Lowest level of a nonomino with repulsive and attractive walls

· A B C · ·
D E F G H I

In the union of these 9 unit squares, a particle has the energy ∫|∇ψ|² + ∮αψ², so that ∂ψ/∂n + αψ = 0 on the boundary. Here α = −1 along the left of A and the right of I; and α = 0.5 on every other wall. Bound the lowest eigenvalue λ, in the continuum, and decide its sign. How does λ respond to a change of one wall?

Bounds are rounded outwards (lower ones down, upper ones up). Gaps come from the printed numbers.

A constant ψ gives λ ≤ (0.5×14 − 1×2)/9 = 5/9. Along a straight run of squares, the energy per unit probability is at least the lowest level of an interval with the same length and end coefficients.

direction | runs | length | α at the ends | level ≥
along x | ABC | 3 | −1, 0.5 | −1.0033
along x | DEFGHI | 6 | −1, 0.5 | −1.0001
along y | AE, BF, CG | 2 | 0.5, 0.5 | 0.4267
along y | D, H, I | 1 | 0.5, 0.5 | 0.9219

No square's two runs are cheaper than A's, so slicing gives λ ≥ −0.5766.

From above, try a piecewise bilinear ψ with these corner values:

 ·  1  1  1  1  ·  ·
 0  1  1  1  2  6 17
 0  0  1  1  2  6 17

Summed over A to I, ∫|∇ψ|² = (0 + 0 + 4 + 4 + 4 + 0 + 6 + 96 + 726)/6 = 140 and ∫ψ² = (36 + 36 + 58 + 4 + 22 + 36 + 84 + 624 + 5124)/36 = 502/3. The integral of ψ² is 290 where α = −1 and 986/3 where α = 0.5. So λ ≤ 43/502 ≤ 0.08566.

Hersch's method gives each shared edge its own number p, and adds p∫ψ² over that edge to the energy on one side and −p∫ψ² on the other, which changes nothing in total. Each square then separates into intervals with these Robin coefficients at their ends (α at walls), and λ is at least the lowest square's level. The table gives each interval's two coefficients and its ground state, with rounded constants and coordinates measured within the square, and adds up the exact levels, each rounded down.

square | x ends: ground state | y ends: ground state | level ≥
A | (−1, 0.291): cosh(1.13(1−x) + 0.26) | (0.864, 0.5): cos(1.10y − 0.67) | −1.2794 + 1.2007 = −0.0787
B | (−0.291, −0.192): cosh(0.711(1−x) − 0.28) | (0.001, 0.5): cos(0.654y − 0.0015) | −0.5060 + 0.4279 = −0.0781
C | (0.192, 0.5): cos(0.797x − 0.24) | (−0.768, 0.5): cosh(0.844(1−y) + 0.68) | 0.6349 − 0.7129 = −0.0780
D | (0.5, −0.914): cosh(1.00x + 0.55) | (0.5, 0.5): cos(0.960y − 0.48) | −1.0007 + 0.9219 = −0.0788
E | (0.914, 0.105): cos(0.906x − 0.79) | (0.5, −0.864): cosh(0.948y + 0.59) | 0.8199 − 0.8991 = −0.0792
F | (−0.105, −0.361): cosh(0.710x − 0.15) | (0.5, −0.001): cos(0.652y − 0.65) | −0.5039 + 0.4256 = −0.0783
G | (0.361, −0.984): cosh(1.10x + 0.34) | (0.5, 0.768): cos(1.06y − 0.44) | −1.2117 + 1.1326 = −0.0791
H | (0.984, −0.998): cosh(1.00x + 2.4) | (0.5, 0.5): cos(0.960y − 0.48) | −1.0005 + 0.9219 = −0.0786
I | (0.998, −1): cosh(1.00x + 3.4) | (0.5, 0.5): cos(0.960y − 0.48) | −1.0007 + 0.9219 = −0.0788

Hence λ ≥ −0.0792, set by E. Subdividing tightens this. Each row below uses the optimal p on its grid for the lower bound, and Rayleigh–Ritz with piecewise biquadratic functions for the upper one. The best trial state's kinetic energy is 1.07. Graded parts grow as 1:3:5:… from both ends.

parts per side | numbers p | functions | lower | upper | gap/kinetic energy | time
1 | 10 | 53 | −0.0787 | −0.0723 | 0.60% | 8 ms
2 equal | 56 | 177 | −0.0762 | −0.0740 | 0.21% | 20 ms
4 graded | 256 | 641 | −0.07505 | −0.07446 | 0.055% | 40 ms
8 graded | 1088 | 2433 | −0.07469 | −0.07454 | 0.014% | 0.1 s
16 graded | 4480 | 9473 | −0.074591 | −0.074552 | 0.0036% | 0.6 s

The attraction pulls λ below zero, which row 1 above is the first to prove.

With a single wall changed, the same two methods give these enclosures of λ, for seven of the eight walls.

wall | α | lower | upper
right of I | −1 → 0 | 0.2017 | 0.2035
left of A | −1 → 0 | −0.07223 | −0.07217
bottom of DEFGHI | 0.5 → 0 | −0.5664 | −0.5662
left of D | 0.5 → 0 | −0.07495 | −0.07487
top of ABC | 0.5 → 0 | −0.1813 | −0.1796
right of C | 0.5 → 0 | −0.07886 | −0.07880
top of HI | 0.5 → 0 | −0.5581 | −0.5579